The best order of 5 unequal line charges in a linear harmonic trap

5 classical particles move on the x axis: 3 of kind A (charge q = 1, trap energy 1.5x²), 1 of kind B (charge q = 2, trap energy 1.5x²) and 1 of kind C (charge q = 4, trap energy 2x²). A pair at distance r adds −qq′ ln r. Find the order in the ground state, and enclose its energy E₀.

Bounds, including the cost of other orders, are rounded outwards (lower ones down, upper ones up), and the closest rival's energy down and its slack up. Percentages come from the printed bounds.

Clusters first. Write each trap energy as kx²/2. The k total 16, so Lagrange's identity bounds the trap energy below by Σ_pairs kk′r²/32, and each pair can be minimized alone.
pair | number | energy | best r | minimum
AA | 3 | (9/32)r² − ln r | 1.333 | 0.2123
AB | 3 | (9/32)r² − 2 ln r | 1.886 | −0.2685
AC | 3 | (3/8)r² − 4 ln r | 2.309 | −1.3480
BC | 1 | (3/8)r² − 8 ln r | 3.266 | −5.4685
So E₀ ≥ −9.69. The sum of a triple's three such pair energies has the minimum (certified as below) AAA 0.984 (×1), AAB 0.022 (×3), AAC −2.060 (×3), BAC −6.885 (×3). Each pair lies in 3 triples, and dividing the total by 3 gives E₀ ≥ −8.60. The 5 clusters of 4, divided by 3, give −7.93.

In a fixed order each pair energy is convex in x′ − x, so it lies above its tangent at trial positions, a constant force qq′/r. The particles then decouple. With G the net force on one from the others, minimizing kx²/2 − Gx gives E ≥ E_trial − Σ (kx − G)²/(2k) for that whole order. Take BAAAC at −1.9, −0.8, −0.2, 0.3, 2. For each later particle, a row gives the distance, the pair energy and the force on that particle.
B₁ | 1.1, −0.191, 1.818 | 1.7, −1.061, 1.176 | 2.2, −1.577, 0.909 | 3.9, −10.888, 2.051
A₂ | 0.6, 0.511, 1.667 | 1.1, −0.095, 0.909 | 2.8, −4.118, 1.429
A₃ | 0.5, 0.693, 2 | 2.2, −3.154, 1.818
A₄ | 1.7, −2.123, 2.353
particle | G | kx | slack
B₁ | −5.954 | −5.7 | 0.011
A₂ | −2.187 | −2.4 | 0.0076
A₃ | −0.975 | −0.6 | 0.023
A₄ | 1.465 | 0.9 | 0.053
C₅ | 7.651 | 8 | 0.015
The rows' pair energies sum to −13.717 − 3.702 − 2.461 − 2.123, and the trap adds 14.570. The minimum for BAAAC is therefore in [−7.55, −7.43].

trial for BAAAC | lower | upper | gap/(Σ_pairs qq′)
equal spacing 1 from −2.1, matched to the equilibrium | −10.7 | −5.6 | 18%
equilibrium rounded to 0.1 | −7.55 | −7.43 | 0.41%
equilibrium rounded to 0.01 | −7.46372 | −7.46341 | 0.0011%
equilibrium rounded to 0.001 | −7.4635522 | −7.4635456 | 2.3×10⁻⁵%
Here Σ_pairs qq′ = 29. Measured from the final upper bound, the cluster bounds leave 7.7%, 3.9% and 1.6%.

The closest rival, ABAAC, taken at −1.7, −1.1, −0.2, 0.4, 2, has the unbalanced forces −0.457, 0.497, 0.004, −0.224, −0.02, so it can't go below its energy less its slack, −5.084 − 0.085 = −5.169. Certifying all 10 orders (up to reflection) at their equilibria, in interval arithmetic, took 0.01 s.
rank | order | spacings | E, at least
1 | BAAAC | 1.15, 0.57, 0.57, 1.61 | −7.4635476
2 | ABAAC | 0.66, 0.87, 0.58, 1.62 | −5.11
3 | AABAC | 0.57, 0.67, 0.80, 1.63 | −4.03
4 | AAABC | 0.58, 0.53, 0.76, 1.81 | −3.88
5 | ACAAB | 0.93, 1.23, 0.58, 1.16 | −2.53
6 | AAACB | 0.59, 0.54, 1.15, 1.61 | −1.39
7 | AACAB | 0.58, 0.99, 1.09, 1.18 | −0.72
8 | ABACA | 0.65, 0.90, 1.25, 0.92 | −0.04
9 | AABCA | 0.57, 0.66, 1.52, 0.91 | 1.18
10 | AACBA | 0.58, 0.98, 1.46, 0.63 | 1.93
The first equilibrium's energy is at most −7.4635475. So −7.4635476 ≤ E₀ ≤ −7.4635475, and the ground state is BAAAC. Any inequivalent order costs at least 2.3 more, about 7.9% of Σ_pairs qq′.